Certified correlations of the spin-(½, 1) XXZ bond-alternating chain

Each cell n ∈ ℤ has spins aₙ and bₙ of lengths ½ and 1 (ħ = 1), and

H = Σₙ [aˣₙbˣₙ + aʸₙbʸₙ + 2 aᶻₙbᶻₙ + 0.75 (bˣₙaˣₙ₊₁ + bʸₙaʸₙ₊₁) + 1.5 bᶻₙaᶻₙ₊₁].

Bound the mean of O = aᶻₙbᶻₙ, averaged over n, in every ground state, and then other correlations.

Bounds, including those on probabilities, are rounded outwards (lower ones down, upper ones up). Widths and probabilities come from the printed bounds.

The spectrum of O runs from −0.5 to 0.5. A matrix-product state of bond dimension χ = 16 has energy at most U = −1.974263 per cell. A ground state of H is a trial state for H + tΣₙO, so if that operator's energy is at least L(t), then t⟨O⟩ ≥ L(t) − U.

For t = 1, that operator is the sum of the translates of

K = 0.47 (aˣ₂bˣ₂ + aʸ₂bʸ₂) + 0.53 (aˣ₃bˣ₃ + aʸ₃bʸ₃) + 2.185 aᶻ₂bᶻ₂ + 0.815 aᶻ₃bᶻ₃ + 0.375 (bˣ₁aˣ₂ + bʸ₁aʸ₂) + 0.375 (bˣ₂aˣ₃ + bʸ₂aʸ₃) + 0.005 bᶻ₁aᶻ₂ + 1.495 bᶻ₂aᶻ₃.

The lowest sectors of K begin at −2.409 for total Sᶻ = 0, −2.4409 for ±1 and −2.4414 for ±2. So ⟨O⟩ ≥ (−2.442 + 1.974263)/1 ≥ −0.468.

For t = −1, take

K = 0.1 (aˣ₁bˣ₁ + aʸ₁bʸ₁) + 0.9 (aˣ₂bˣ₂ + aʸ₂bʸ₂) + aᶻ₂bᶻ₂ + 0.75 (bˣ₁aˣ₂ + bʸ₁aʸ₂) + 1.5 bᶻ₁aᶻ₂.

The sectors of K begin at −1.442 for total Sᶻ = 0, −1.5761 for ±1, −1.562 for ±2 and 1.25 for ±3. So ⟨O⟩ ≤ (−1.577 + 1.974263)/(−1) ≤ −0.397.

Averaged over translations, any state's density matrix on the consecutive sites b₁, a₂, b₂, a₃, b₃, a₄, b₄ (written b₁…b₄) has equal marginals on its first and last five spins. Minimizing the energy over all such matrices, at round values of t picked with hindsight from the optimization below, gives:

t | L(t) | ⟨O⟩
−0.1 | −1.92957 | ≤ −0.4469
−0.05 | −1.95191 | ≤ −0.4470
−0.02 | −1.965342 | ≤ −0.4460
0.02 | −1.983300 | ≥ −0.4519
0.05 | −1.99680 | ≥ −0.4508
0.1 | −2.01935 | ≥ −0.4509

With t optimized for each side (in places only coarsely), and shown rounded, the interval closes as follows. Each row rests on separate certificates, which are not printed. Widths are fractions of the operator's spectral range.

best cluster tried of each length, by L(0) | L(0) | best t found (lower, upper) | ⟨O⟩ | width | time
b₁a₂b₂ | −2.015 | 2.7, −1.303 | −0.478 to −0.382 | 9.6% | 0.05 s
a₁…b₂ | −1.987 | 1.11, −0.66 | −0.466 to −0.408 | 5.8% | 0.08 s
b₁…b₃ | −1.9759 | 0.36, −0.29 | −0.457 to −0.437 | 2.0% | 0.2 s
a₁…b₃ | −1.97493 | 0.23, −0.20 | −0.455 to −0.441 | 1.4% | 0.3 s
b₁…b₄ | −1.974316 | 0.057, −0.057 | −0.4507 to −0.4472 | 0.35% | 14 s

Without any U, b₁…b₄ allows −0.5 to 0.5; with U = −1.74999 (χ = 1), −0.5 to −0.266; with U = −1.9731 (χ = 2), −0.457 to −0.440.

The same method bounds other means. The last two columns, from the density matrix that gives L(0) and from the trial state, are uncertified.

operator | spectral range | proved on b₁…b₄ | width | at L(0) | trial state
aˣₙbˣₙ + aʸₙbʸₙ | 1.414 | −0.298 to −0.286 | 0.85% | −0.292 | −0.292
aᶻₙbᶻₙ | 1 | −0.4507 to −0.4472 | 0.35% | −0.4490 | −0.4490
bˣₙaˣₙ₊₁ + bʸₙaʸₙ₊₁ | 1.414 | −0.200 to −0.189 | 0.78% | −0.194 | −0.194
bᶻₙaᶻₙ₊₁ | 1 | −0.4283 to −0.4232 | 0.51% | −0.4258 | −0.4259
(bᶻₙ)² | 1 | 0.9362 to 0.9401 | 0.39% | 0.9382 | 0.9383
aᶻₙaᶻₙ₊₁ | 0.5 | 0.1885 to 0.1921 | 0.72% | 0.1903 | 0.1903
aˣₙaˣₙ₊₁ + aʸₙaʸₙ₊₁ | 1 | 0.0271 to 0.0296 | 0.25% | 0.0283 | 0.0280
bᶻₙbᶻₙ₊₁ | 2 | 0.8662 to 0.8744 | 0.41% | 0.8704 | 0.8705
bˣₙbˣₙ₊₁ + bʸₙbʸₙ₊₁ | 2.828 | 0.0625 to 0.0683 | 0.21% | 0.0653 | 0.0646

These averages over n have consequences. The spin bₙ has z component 0 with mean probability 5.9 to 6.4%.